An electron and a repulsive charge in a narrow cone: local-energy bounds

In effective atomic units, H = −½∇² + 1/r acts in the 3D continuum region r < 3, cos θ > √(3/5), with ψ = 0 at r = 3 and ψ = 0 on the cone. Bound E, the lowest level with the angular factor 5cos³θ − 3cos θ, from both sides. Levels are counted within that sector.

Bounds, including intermediate ones, are rounded outwards (lower ones down, upper ones up). Gaps and shortfalls come from the printed numbers.

Since 1/r ≥ 1/3, and the lowest level without it is at least 2.712, E ≥ 3.045.

The angular factor is an eigenfunction of the angular Laplacian with eigenvalue −12. Put r = 3x and write the radial function as r³ f(x). On 0 < x < 1,
  Hf = [−x f″ − 8f′ + 6f]/(18x).
The boundary condition is f(1) = 0. If f > 0 inside, E lies between the extremes of the local energy e = Hf/f (Barta). For e to stay finite, f needs f′(0) = (3/4)f(0) (the cusp) and f″(1) = −8f′(1).

For f = a₀ + a₁x + a₂x² + a₃x³ that means 3a₀ − 4a₁ = 0, a₀ + a₁ + a₂ + a₃ = 0 and 4a₁ + 9a₂ + 15a₃ = 0, so f = 8 + 6x − 31x² + 17x³ = (1 − x)(8 + 14x − 17x²). Then e = (99 − 17x)/(24 + 42x − 51x²), which is least near x = 0.47 and greatest at x = 1, so 2.80 ≤ E ≤ 82/15.

Degree 8 allows:
  f = (1 − x)(12 + 21x − 14x² − 40x³ − x⁴ + 58x⁵ − 38x⁶ + 7x⁷) = 12 + 9x − 35x² − 26x³ + 39x⁴ + 59x⁵ − 96x⁶ + 45x⁷ − 7x⁸,
  f′ = 9 − 70x − 78x² + 156x³ + 295x⁴ − 576x⁵ + 315x⁶ − 56x⁷,
  f″ = −70 − 156x + 468x² + 1180x³ − 2880x⁴ + 1890x⁵ − 392x⁶,
  18x·Hf = 684x + 570x² − 1872x³ − 3306x⁴ + 7842x⁵ − 4986x⁶ + 1110x⁷ − 42x⁸,
  e = (114 + 209x − 103x² − 654x³ + 653x⁴ − 178x⁵ + 7x⁶)/(36 + 63x − 42x² − 120x³ − 3x⁴ + 174x⁵ − 114x⁶ + 21x⁷).
Expand both polynomials in x^j(1 − x)^(7 − j):
j | numerator | denominator | ratio
0 | 114 | 36 | 3.1667
1 | 1007 | 315 | 3.1968
2 | 3545 | 1092 | 3.2463
3 | 5956 | 1875 | 3.1765
4 | 5177 | 1617 | 3.2016
5 | 2356 | 726 | 3.2452
6 | 531 | 165 | 3.2182
7 | 48 | 15 | 3.2000
The denominators are positive, so f has no other zero and e is a weighted mean of the ratios. Rows 0 and 2, rounded outwards, prove 3.1666 ≤ E ≤ 3.2464. Subdivision sharpens that to 3.1666 ≤ E ≤ 3.2203, with e least at x = 0.

The next level in the sector is Δ ≈ 3.43 higher. Polynomials fitted to flatten e about a numerical solution's energy, checked exactly, give:
degree | lower | upper | gap/Δ | seconds
5 | 3.07 | 3.34 | 0.079 | 0.008
7 | 3.203 | 3.225 | 0.0064 | 0.01
9 | 3.21429 | 3.21503 | 2.2e-4 | 0.01
11 | 3.214666 | 3.214683 | 5.0e-6 | 0.02
14 | 3.214674855 | 3.214674889 | 9.9e-9 | 0.03

At E ≈ 3.2147 the eigenfunction's series begins 1 + 0.75x − 2.96x² − 2.04x³ + 3.62x⁴ + 2.33x⁵, and f/12 begins 1 + 0.75x − 2.92x² − 2.17x³ + 3.25x⁴ + 4.92x⁵. The printed f of degree 8 has ⟨r⟩ ≈ 2.083, against 2.082 for the eigenfunction (both uncertified). Its bounds are 0.016 Δ apart, while its mean energy is only 1.4e-6 Δ above E (from unrounded values). The comparison bound falls short of the best upper bound by 0.049 Δ (potential's minimum).

The sector's lowest level of H + g/r is concave in g, with slope ⟨1/r⟩. Local-energy bounds put it above 3.264488 at g = 0.1, above 3.164796 at g = −0.1 and below 3.214675 at g = 0. The two chords give 0.49813 ≤ ⟨1/r⟩ ≤ 0.49879.